Weighted clusters for the spin-1/2 XXZ model on the anisotropic honeycomb lattice, J = (1, 0.5), Δ = 0.5

Spins 1/2 sit on the infinite anisotropic honeycomb lattice. Its 2D cell has two sites (A1, A2), and A2(−1,0) is A2 shifted by (−1,0) cells. Each cell's three bonds form two symmetry classes:
class 1, J₁ = 1: A1–A2, A1–A2(−1,0) (making chains)
class 2, J₂ = 0.5: A1–A2(0,−1) (making dimers)
H = Σ J (SˣᵢSˣⱼ + SʸᵢSʸⱼ + Δ SᶻᵢSᶻⱼ) counts each bond once, with Δ = 0.5 and ħ = 1. Bound the ground-state energy per site, e.

Bounds are rounded outwards (lower ones down, upper ones up). Unless stated otherwise, gaps and percentages come from the printed numbers.

Let t₁, t₂ be the means of ⟨SˣSˣ + SʸSʸ⟩ over each class and z₁, z₂ those of ⟨SᶻSᶻ⟩ over each class. Then e = t₁ + 0.25 t₂ + 0.5 z₁ + 0.125 z₂. One bond splits by its total Sᶻ, with levels −0.625, 0.375, 0.125 in class 1; −0.3125, 0.1875, 0.0625 in class 2. Term by term, e ≥ −0.625 − (1/2) × 0.3125 > −0.7813.

Any state bounds e from above. These repeat a unit along the given cell vectors, perhaps with commuting or disjoint gates on top, so that interval arithmetic can evaluate them on the infinite lattice.
optimized unit | repeated by | e ≤
two unentangled spins | (1,0) (0,1) | −0.3125 + 10⁻⁶
two spins with 3 commuting gates exp(−iθSᶻSᶻ), one a bond, in local axes | (1,0) (0,1) | −0.3972
one 16-site cluster | (3,−1) (1,−3) | −0.3949
one 16-site cluster joined by one 4-site and two 3-site gates | (3,−2) (1,2) | −0.4047

For Anderson's cluster bound, spread one cell's total couplings, 2 for t₁, 0.5 for t₂, 1 for z₁ and 0.25 for z₂, over the matching terms in a cluster, to make an operator W. Averaged over its symmetry copies, ⟨W⟩ = 2e in the ground state, so e ≥ λ/2 for its lowest eigenvalue λ. The weights can be tuned, and other terms added with weights that cancel over equivalent places, since neither changes that average. These are six of 44 clusters tried with tuned weights, each the best trade-off of bound and simplicity in its size range, except V, picked as a weaker contrast:
I, a class-2 bond with three of its four neighbours: A1, A2(0,−1), A1(0,−1), A1(1,−1), A2(−1,0)
II, A1 with two of its three neighbours and four further sites: A1, A2, A2(−1,0), A1(0,1), A1(−1,1), A1(1,0), A1(−1,0)
III, A1 with its three neighbours and five further sites: A1, A2(0,−1), A2, A2(−1,0), A1(0,1), A1(−1,1), A2(−1,1), A1(1,0), A1(−1,0)
IV, A1 with its three neighbours and eight further sites: A1, A2(0,−1), A2, A2(−1,0), A1(0,−1), A1(1,−1), A1(0,1), A1(−1,1), A1(1,0), A1(−1,0), A2(1,−1), A2(−1,−1)
V, a hexagon with two of its six neighbours and four further sites: A1, A2, A1(1,0), A2(1,−1), A1(1,−1), A2(0,−1), A1(0,1), A2(1,−2), A2(0,1), A2(−1,1), A1(1,−2), A1(2,−2)
VI, A1 with its three neighbours and ten further sites: A1, A2(0,−1), A2, A2(−1,0), A1(0,−1), A1(1,−1), A1(0,1), A1(−1,1), A1(1,0), A1(−1,0), A2(1,−1), A2(−1,−1), A2(1,0), A2(−2,0)

The table has certified lower bounds on e, with the number of free weights in brackets. The gap is from a row's best bound to the best trial state's energy, relative to that energy's magnitude, 0.4047.
cluster | sites | bonds by class | equal weights | tuned weights | added pair terms | added four-site terms | gap | seconds
I | 5 | 3+1 | −0.5077 | −0.4689 (4) | −0.4616 (8) | −0.4616 (15) | 14% | 0.2
II | 7 | 4+2 | −0.4554 | −0.4456 (2) | −0.4370 (8) | −0.4366 (14) | 7.9% | 0.3
III | 9 | 6+3 | −0.4631 | −0.4384 (6) | −0.4305 (18) | not run | 6.4% | 0.7
IV | 12 | 8+5 | −0.4538 | −0.4310 (10) | −0.4244 (42) | not run | 4.9% | 4
V | 12 | 8+4 | −0.4681 | −0.4570 (4) | −0.4432 (14) | not run | 9.5% | 2
VI | 14 | 10+5 | −0.4519 | −0.4268 (12) | −0.4205 (60) | not run | 3.9% | 22
On VI, tuned weights close 53% of the gap from −0.4519 and added pair terms 13%. The 9 sites of III beat the 12 of V by 0.0127.

Number the sites of VI from 1 to 14. Each row's terms share its weight evenly.
for | terms | equal weight | mean in a ground state of that W | tuned weight
t₁ | 1–3, 1–4 | 0.4 | −0.292 | 0.99
t₁ | 2–5, 2–6 | 0.4 | −0.270 | 0.25
t₁ | 3–9, 4–10 | 0.4 | −0.233 | 0.67
t₁ | 5–12, 6–11 | 0.4 | −0.396 | 0.01
t₁ | 9–13, 10–14 | 0.4 | −0.417 | 0.08
t₂ | 1–2 | 0.1 | −0.217 | 0.3
t₂ | 3–7, 4–8 | 0.2 | −0.328 | 0.12
t₂ | 9–11, 10–12 | 0.2 | −0.159 | 0.08
z₁ | 1–3, 1–4 | 0.2 | −0.100 | 0.47
z₁ | 2–5, 2–6 | 0.2 | −0.097 | 0.14
z₁ | 3–9, 4–10 | 0.2 | −0.072 | 0.06
z₁ | 5–12, 6–11 | 0.2 | −0.171 | 0.1
z₁ | 9–13, 10–14 | 0.2 | −0.181 | 0.23
z₂ | 1–2 | 0.05 | −0.055 | 0.05
z₂ | 3–7, 4–8 | 0.1 | −0.113 | 0.16
z₂ | 9–11, 10–12 | 0.1 | −0.035 | 0.04
Equal weights let t₁ be −0.417 on 9–13 but −0.233 on the equivalent 3–9. Tuning gives these two terms the weights 0.040 and 0.34, and both means become −0.313 in a mixture of the tuned W's lowest states. For total Sᶻ = 0, 1, 2, 3, 4, W's lowest levels are −0.8535, −0.8487, −0.8334, −0.8004, −0.7273, and no other sector goes below the least of them. With these rounded weights, interval Cholesky factorization proves W ≥ −0.8536, so e ≥ −0.4268.

That optimum still tells apart operators that the lattice makes equivalent. Added terms equalize the sets (a), (b) and (c) in turn, each the best of up to four tried, using nine of the 48 further free weights.
set | added terms | mean just before its turn | weight
(a) | SˣSˣ + SʸSʸ on 1–11, 1–12 | −0.159 | 0.06
(a) | SˣSˣ + SʸSʸ on 2–9, 2–10 | −0.166 | 0.036
(a) | SˣSˣ + SʸSʸ on 3–8, 4–7 | −0.175 | 0
(a) | SˣSˣ + SʸSʸ on 7–13, 8–14 | −0.290 | −0.096
(b) | Sᶻ₇Sᶻ₁₄, Sᶻ₈Sᶻ₁₃ | −0.104 | −0.036
(b) | Sᶻ₉Sᶻ₁₂, Sᶻ₁₀Sᶻ₁₁ | −0.017 | 0.036
(c) | Sᶻ₁Sᶻ₉, Sᶻ₁Sᶻ₁₀ | 0.016 | −0.035
(c) | Sᶻ₂Sᶻ₁₁, Sᶻ₂Sᶻ₁₂ | 0.027 | 0.091
(c) | Sᶻ₃Sᶻ₄ | 0.015 | 0.018
(c) | Sᶻ₃Sᶻ₁₃, Sᶻ₄Sᶻ₁₄ | 0.014 | −0.101
(c) | Sᶻ₅Sᶻ₆ | 0.024 | 0.039
(c) | Sᶻ₇Sᶻ₈ | −0.091 | −0.012
The 16 earlier weights are now 0.934, 0.139, 0.724, 0.008, 0.195, 0.26, 0.203, 0.037, 0.495, 0.271, 0.036, 0.115, 0.083, 0.036, 0.104, 0.11. With this rounding, W ≥ −0.8456, so e ≥ −0.4228, a gain of 0.004. With unrounded weights, the three steps bring 64.3%, 14.5% and 21.2% of the gain. The table's −0.4205 comes from a separate certificate, with all 60 free weights tuned to seven decimals.

The best lower bound is the table's entry for VI with added pair terms, whose certificate isn't printed. So −0.4205 ≤ e ≤ −0.4047, which is 0.0922 to 0.1080 below the unentangled state's −0.3125. Quantum Monte Carlo on 968 sites at temperature 1/40 gives an uncertified −0.4099 ± 0.0001, 67% of the way from the lower bound to the upper.
uncertified mean | optimum of cluster VI | best trial state | difference × coefficient in e
t₁ | −0.3109 | −0.3071 | 0.0038
t₂ | −0.2065 | −0.1802 | 0.0066
z₁ | −0.1055 | −0.1000 | 0.0028
z₂ | −0.0411 | −0.0212 | 0.0025
The last column adds up to 0.0157, which differs from cluster VI's gap of 0.0158 owing to rounding.

Retuning cluster IV, without added terms, at other values of Δ gives these bounds, beside its uncertified means:
Δ | e ≥ | t₁ | t₂ | z₁ | z₂
−0.1 | −0.3678 | −0.31 | −0.25 | −0.08 | −0.03
0.1 | −0.3866 | −0.32 | −0.24 | −0.09 | −0.04
0.3 | −0.4077 | −0.32 | −0.22 | −0.10 | −0.04
0.7 | −0.4570 | −0.31 | −0.19 | −0.12 | −0.05
0.9 | −0.4862 | −0.30 | −0.17 | −0.14 | −0.07
1.3 | −0.5581 | −0.26 | −0.12 | −0.17 | −0.12
Used as a trial state at another Δ, the original ground state has energy e + (z₁ + 0.25 z₂)(Δ − 0.5), which can't be below that row's bound. Since e ≤ −0.4047, Δ = 1.3 gives z₁ + 0.25 z₂ ≥ (−0.5581 + 0.4047)/0.8 ≥ −0.192 and Δ = −0.1 gives z₁ + 0.25 z₂ ≤ (−0.3678 + 0.4047)/(−0.6) ≤ −0.061.